From density inequalities to an energy bound: Kr²⁰⁺

Kr²⁰⁺ (sulfur-like krypton) has 16 electrons and a fixed nucleus, with H = Σᵢ(−½∇ᵢ² − 36/rᵢ) + W (continuum, nonrelativistic, atomic units), where W sums 1/rᵢⱼ over 120 pairs. A state with density ρ has kinetic energy T ≥ K∫ρ^(5/3) with K = 2.235 (Lieb–Thirring, with Frank, Hundertmark, Jex and Nam's constant), and ⟨W⟩ ≥ D(ρ) − C∫ρ^(4/3) with C = 1.68 (Lieb–Oxford), where D is the Hartree energy. Use them to bound Kr²⁰⁺'s lowest energy E.

Bounds are rounded outwards (lower ones down, upper ones up). Gaps and percentages come from the printed numbers.

The Hartree–Fock determinant [Ne] 3s² 3p⁴ ³P gives E ≤ −2518. It has T = 2518 against K∫ρ^(5/3) = 1824, and a repulsion 69 below its Hartree energy against the allowance C∫ρ^(4/3) = 145 (ρ spherically averaged). So Lieb–Thirring gives away 694, or 28% of T, and Lieb–Oxford 76.

Without W, Lieb–Thirring gives E ≥ −1.471 × 36² × 16^(1/3) ≥ −4804, where the exact shells give −36²(2/2 + 8/8 + 6/18) ≥ −3024. To keep W, use D(ρ) ≥ ∫Vρ − D(σ), which drops D(ρ − σ) ≥ 0. Here σ is a sum of Gaussians of charges q and radii a, with the potential V = Σq erf(r/a)/r. Then E ≥ 16μ − D(σ) + ∫min[Kρ^(5/3) − Cρ^(4/3) − (36/r − V + μ)ρ], minimized over ρ at each point. With (q, a) = (0.18, 0.0048), (1.1, 0.023), (4, 0.071), (10.6, 0.19) and μ = −44, E ≥ −4189. That is still 1165 below the bare shells.

Instead, apply Lieb–Thirring only to a share ε of T, just to tame the concave term, and keep the rest exact. As f(ρ) = εKρ^(5/3) − Cρ^(4/3) ≥ −C²ρ/(4εK), that costs about εT + 16C²/(4εK) = 2518ε + 5.05/ε, which suggests ε ≈ 0.045. The full bound is best at ε = 0.043, which leaves 16 electrons in h = −0.4785∇² − 36/r + V − C²/(0.172K), a shift of about 7.34. Then (q, a) = (1.3, 0.025), (6.7, 0.11), (8, 0.36) gives D(σ) ≤ 541.02 (the unrounded sum of self-energies near 27.0, 163, 70.9 and cross terms near 87.1, 32.5, 161) and, per electron, the lower bounds 1s² −559.52, 2s² −103.02, 2p⁶ −96.32, 3s² −40.43, 3p⁴ −38.22, so E ≥ −2136.74 − 541.02 ≥ −2678.

A better line under f is a tangent to its convex envelope g, taken at the local value of σ: f(ρ) ≥ g(σ) + g′(σ)(ρ − σ). For ε = 0.058, g = f above ρ = (C/(2εK))³ = 272, where the determinant has about 4.8 electrons. Now h = −0.471∇² − 36/r + V + g′(σ), with (q, a) = (0.19, 0.013), (1.4, 0.03), (7, 0.12), (7.3, 0.36). The tables give its terms at a few radii (adding V's parts as rounded), and then its filled levels beside the unscreened ones.

r | σ | V | g′(σ)
0.02 | 8160 | 9 + 46 + 65 + 23 = 143 | 42.5
0.05 | 1220 | 4 + 27 + 62 + 23 = 116 | 0.733
0.1 | 389 | 1.9 + 14.0 + 53.3 + 22.3 = 91.5 | −4.84
0.2 | 65.9 | 0.9 + 7.0 + 34.4 + 20.7 = 63.0 | −5.44
0.5 | 4.08 | 0.4 + 2.8 + 14.0 + 13.9 = 31.1 | −5.44
1 | 0.0125 | 0.2 + 1.4 + 7.0 + 7.3 = 15.9 | −5.44

subshell | electrons | −36²/(1.884n²) | determinant's orbital energy | level ≥
1s | 2 | −688 | −550 | −540.08
2s | 2 | −172 | −99.4 | −100.46
2p | 6 | −172 | −92.7 | −95.06
3s | 2 | −76.4 | −34.7 | −38.77
3p | 4 | −76.4 | −32.5 | −36.80

With D(σ) ≤ 548.36 (the unrounded sum of self-energies near 1.11, 26.1, 163, 59.1 and cross terms near 9.18, 12.4, 4.34, 89.4, 31.9, 152) and ∫[σg′(σ) − g(σ)] ≤ 33.38, E ≥ −2076.18 − 548.36 − 33.38 ≥ −2658. Other shares, with σ refitted, give:

ε | constant shift: E ≥ | tangent: E ≥ | gain
0.01 | −2981 | −2980 | 1
0.03 | −2695 | −2691 | 4
0.1 | −2773 | −2676 | 97
0.2 | −3088 | −2750 | 338

Evaluating each step in the determinant splits the gap (uncertified):

step | constant, ε = 0.043 | tangent, ε = 0.058
Lieb–Oxford | 76.0 | 76.0
Lieb–Thirring on εT | 29.8 | 40.3
replacing f by a line | 51.1 | 21.3
D(ρ − σ) | 0.2 | 0.3
the rest (orbital relaxation, mesh and rounding) | 2.9 | 2.1

The pointwise, constant and tangent bounds miss the determinant by 66%, 6.4% and 5.6% of its energy. In the last, Lieb–Oxford causes 54% of the gap. The bound −2658 closes 72% of the bare shells' gap. Onsager's smearing, which needs no share of T, gives the best bound, E ≥ −2579. The pointwise, constant and tangent bounds took 0.5, 0.7 and 3 seconds, but the constant one started from the σ of Onsager's bound, which took 2.